A rotating quantum dot: 6 electrons (3 up, 3 down) with angular momentum 6 at coupling 2

In the 2D continuum and in oscillator units, 6 electrons (3 up, 3 down) have H = Σ (pᵢ² + rᵢ²)/2 + Σ 2/rᵢⱼ, with 15 pairs. Bound the lowest energy E with total angular momentum 6.

Final and intermediate bounds are rounded outwards (lower ones down, upper ones up), with their coefficients rounded in the safe direction. Gaps come from the printed bounds.

1. No repulsion. Angular momentum 6 takes at least 6 quanta, so E ≥ 6 + 6 = 12.

2. A tangent. 1/r is convex in r², so 1/r ≥ 3/(2d) − r²/(2d³) for any d > 0, which leaves a solvable oscillator. The sum of rᵢⱼ² is the particle number times the sum of squared distances from the centre of mass, so only the relative modes soften, to a frequency Ω. Here Ω² = 1 − 12/d³ and the constant is 45/d. The 6 quanta cost 1 each in the centre of mass and Ω < 1 otherwise, so with zero-point motion the oscillators give at least 1 + 11Ω. At and near the optimized d:
d = 2.4: Ω = √(1 − 12/2.4³) ≥ 0.3632 and E ≥ 1 + 11·0.3632 + 45/2.4 ≥ 23.745
d = 2.68: Ω = √(1 − 12/2.68³) ≥ 0.6136 and E ≥ 1 + 11·0.6136 + 45/2.68 ≥ 24.540
d = 3.3: Ω = √(1 − 12/3.3³) ≥ 0.8161 and E ≥ 1 + 11·0.8161 + 45/3.3 ≥ 23.613

3. A determinant. Fill the unit oscillator's orbitals, labelled by right and left circular quanta: (0,0) (1,0) (2,0) for both spins. The pair distribution follows from the form factors ⟨a|e^(ik·r)|b⟩, quoted without e^(−x/2), where x = k²/2. Each mode contributes the Laguerre polynomial Lₙ(y) on the diagonal, and the squared modulus (m!/n!)y^(n−m)[Lₘ^(n−m)(y)]² between m < n quanta, with y = x/2. The squared form factors between different orbitals are x/2 for (0,0)(1,0); x²/8 for (0,0)(2,0); x − x²/2 + x³/16 for (1,0)(2,0).
The diagonal form factors sum to 6 − 3x + x²/4, whose square is 36 − 36x + 12x² − 3x³/2 + x⁴/16.
Exchange removes the sum of all squared moduli, 3 + 3x²/4 − x³/8 + x⁴/64 (each spin).
Halving the rest, Σ⟨e^(ik·rᵢⱼ)⟩ = (15 − 18x + 21x²/4 − 5x³/8 + x⁴/64)e^(−x). By Fourier transformation, xʲe^(−x) adds to ⟨rˢ⟩ the Gaussian's value times (−s/2)(1 − s/2)…(j − 1 − s/2).
In Σ⟨1/rᵢⱼ⟩ the powers of x count as 1, 1/2, 3/4, 15/8, … times √(π/2), which gives (15 − 9 + 63/16 − 75/64 + 105/1024)·√(π/2) ≤ 11.115.
No particle can lose a quantum, so the centre of mass is in its ground state, and the relative motion has the oscillator energy 6 + 5 = 11, half of it kinetic.

4. The upper bound. Stretching only the relative coordinates by t gives ⟨H⟩ ≤ 1 + 11/(2t²) + 11t²/2 + 22.23/t. At t = 1.4, E ≤ 30.465.

Result: 24.540 ≤ E ≤ 30.465. The gap is 32.1% of the trial energy's rise above step 1, 18.465.

The single tangent and the same determinant at other couplings, with gaps relative to the upper bound's rise above 12:
Coupling 0.4: 14.7721 ≤ 1 + 11·√(1 − 2.4/2.2³) + 9/2.2 ≤ E ≤ 1 + (11/2)(1.1² + 1/1.1²) + 4.446/1.1 ≤ 16.2423, a gap of 34.7%
Coupling 1.2: 19.880 ≤ 1 + 11·√(1 − 7.2/2.47³) + 27/2.47 ≤ E ≤ 1 + (11/2)(1.26² + 1/1.26²) + 13.338/1.26 ≤ 23.782, a gap of 33.1%
Coupling 3: 29.905 ≤ 1 + 11·√(1 − 18/2.9³) + 67.5/2.9 ≤ E ≤ 1 + (11/2)(1.54² + 1/1.54²) + 33.345/1.54 ≤ 38.016, a gap of 31.2%
Coupling 5: 39.56 ≤ 1 + 11·√(1 − 30/3.3³) + 112.5/3.3 ≤ E ≤ 1 + (11/2)(1.8² + 1/1.8²) + 55.575/1.8 ≤ 51.40, a gap of 30.1%
Coupling 10: 60 ≤ 1 + 11·√(1 − 60/4³) + 225/4 ≤ E ≤ 1 + (11/2)(2.2² + 1/2.2²) + 111.15/2.2 ≤ 79.28, a gap of 28.7%